Dicke model of 20 + 10 + 20 qubits with a diamagnetic term and a direct dipole coupling

Qubits with Pauli matrices X, Y, Z form groups of N = 20, 10 and 20, and Σₛ sums over group s. They couple to an untruncated mode through q = a + a† and yₛ = ΣₛXᵢ/√Nₛ. In units of a's quantum,
H = a†a + 0.125Σ₁Zᵢ + 0.75Σ₂Zᵢ + 2Σ₃Zᵢ + 0.1q² + 0.25qy₁ + 0.6qy₂ + 0.5qy₃ − 0.25y₁y₃.
Enclose the ground energy E over all spin sectors, and ⟨q²⟩.

Bounds are rounded outwards (lower ones down, upper ones up), and product states' energies are rounded up. Gaps come from the printed numbers.

With |A|² = A†A, a†a = |a − a†|²/4 + q²/4 − 1/2, so the commuting coordinates x = (q, y₁, y₂, y₃) have the potential xᵀKx/4, with K = [1.4, 0.5, 1.2, 1; 0.5, 0, 0, −0.5; 1.2, 0, 0, 0; 1, −0.5, 0, 0]. The qubits' splittings are Δ = 0.25, 1.5, 4. If each group were an oscillator (Holstein–Primakoff), the squared frequencies would be the eigenvalues of diag(1, 0.25, 1.5, 4)(K + diag(0, 0.25, 1.5, 4)), so z⁴ − 19.7125z³ + 56.305625z² − 7.74875z − 3.195 = 0 and z ≈ −0.175, 0.343, 3.26, 16.3. A negative root means that ⟨X⟩ = 0 is unstable at large N, so there is no estimate. A product state with ⟨X⟩ = 0.943, 0.767, 0.357, and each mode in its best Gaussian state, gives E ≤ −52.4158. Ritz's method on 4459 permutation-symmetric states about it gives E ≤ −52.5024, a gain of C ≈ 0.0866.

From below, subtract |A|²/4 for one operator A on each mode and each qubit, as if the ground state were a Gaussian in x.
For a: A = (a − a†) + 1.04q + 0.717y₁ + 0.633y₂ + 0.211y₃. Its commutator leaves (1.04 − 1)/2 = 0.02.
For a qubit of group 1: A = −icY + 0.864(X − y₁/√20) + (0.079q + 0.134y₁ − 0.057y₂ − 0.019y₃)/√20. Its own X has the weight 0.864 + (0.134 − 0.864)/20 = 0.8275, so c = 0.25/0.8275 ≈ 0.30211 makes the commutator supply 0.125Z. In the sum over the group, Σ(X − y/√N)² = N − y² and its cross terms cancel, so the group costs 20(c² + 0.864²)/4 ≤ 4.1889.
For a qubit of group 2: A = −icY + 1.534(X − y₂/√10) + (0.406q − 0.332y₁ + 1.394y₂ − 0.018y₃)/√10. Its own X has the weight 1.534 + (1.394 − 1.534)/10 = 1.52, so c = 1.5/1.52 ≈ 0.98684, and the cost is 10(c² + 1.534²)/4 ≤ 8.3176.
For a qubit of group 3: A = −icY + 2.07(X − y₃/√20) + (0.383q − 0.318y₁ − 0.053y₂ + 2.058y₃)/√20. Its own X has the weight 2.07 + (2.058 − 2.07)/20 = 2.0694, so c = 4/2.0694 ≈ 1.93293, and the cost is 20(c² + 2.07²)/4 ≤ 40.1056.
Let W's rows be the linear forms in x that end each A. What is left of K is
K + diag(0, 0.864², 1.534², 2.07²) − WᵀW = [0.000634, 0.00032, 0.000518, 0.001155; 0.00032, 0.003103, −0.000269, −0.000273; 0.000518, −0.000269, 0.003173, −0.00048; 0.001155, −0.000273, −0.00048, 0.00433].
That is positive semidefinite, with the nonzero pivots 6.3e-4, 0.0029, 0.0027, 0.0010, so E ≥ 0.02 − 4.1889 − 8.3176 − 40.1056 = −52.5921.

With more digits, and with parts of W left out:
restriction | lower bound | gap/C | time
no x in the mode's A (adiabatic) | −53.010 | 5.9 | 10 ms
W diagonal | −55.182 | 31 | 10 ms
no q in the qubits' A | −52.773 | 3.1 | 10 ms
no y in the mode's A | −52.998 | 5.7 | 20 ms
no restriction | −52.5797 | 0.89 | 20 ms

Re-optimized squares give H + 0.05q² ≥ −51.646 and H − 0.05q² ≥ −54.0312. Subtracting E ≤ −52.5024 and dividing shows 17.128 ≤ ⟨q²⟩ ≤ 30.576 in the ground state, where a's vacuum has 1.

With one thing changed, and C taken afresh in each row:
change | product state's ⟨X⟩ | its energy | oscillator estimate | E | gap/C
mode–qubit couplings × 0.25 | 0, 0, 0 | −49.908392 | −49.938591 | [−49.938449, −49.938429] | 6.7e-4
× 0.5 | 0, 0, 0 | −49.90839 | −49.99053 | [−49.98957, −49.98934] | 0.0028
× 0.75 | 0.702, 0.346, 0.167 | −50.073 | unstable | [−50.251, −50.204] | 0.36
× 1.5 | 0.992, 0.964, 0.679 | −66.869 | unstable | [−67.008, −66.919] | 1.8
× 2 | 0.998, 0.99, 0.861 | −94.910 | unstable | [−95.031, −94.938] | 3.3
each N × 4 | 0.943, 0.767, 0.357 | −209.938 | unstable | [−210.101, −210.023] | 0.92
each N × 20 | 0.943, 0.767, 0.357 | −1050.057 | unstable | [−1050.219, −1050.142] | 0.91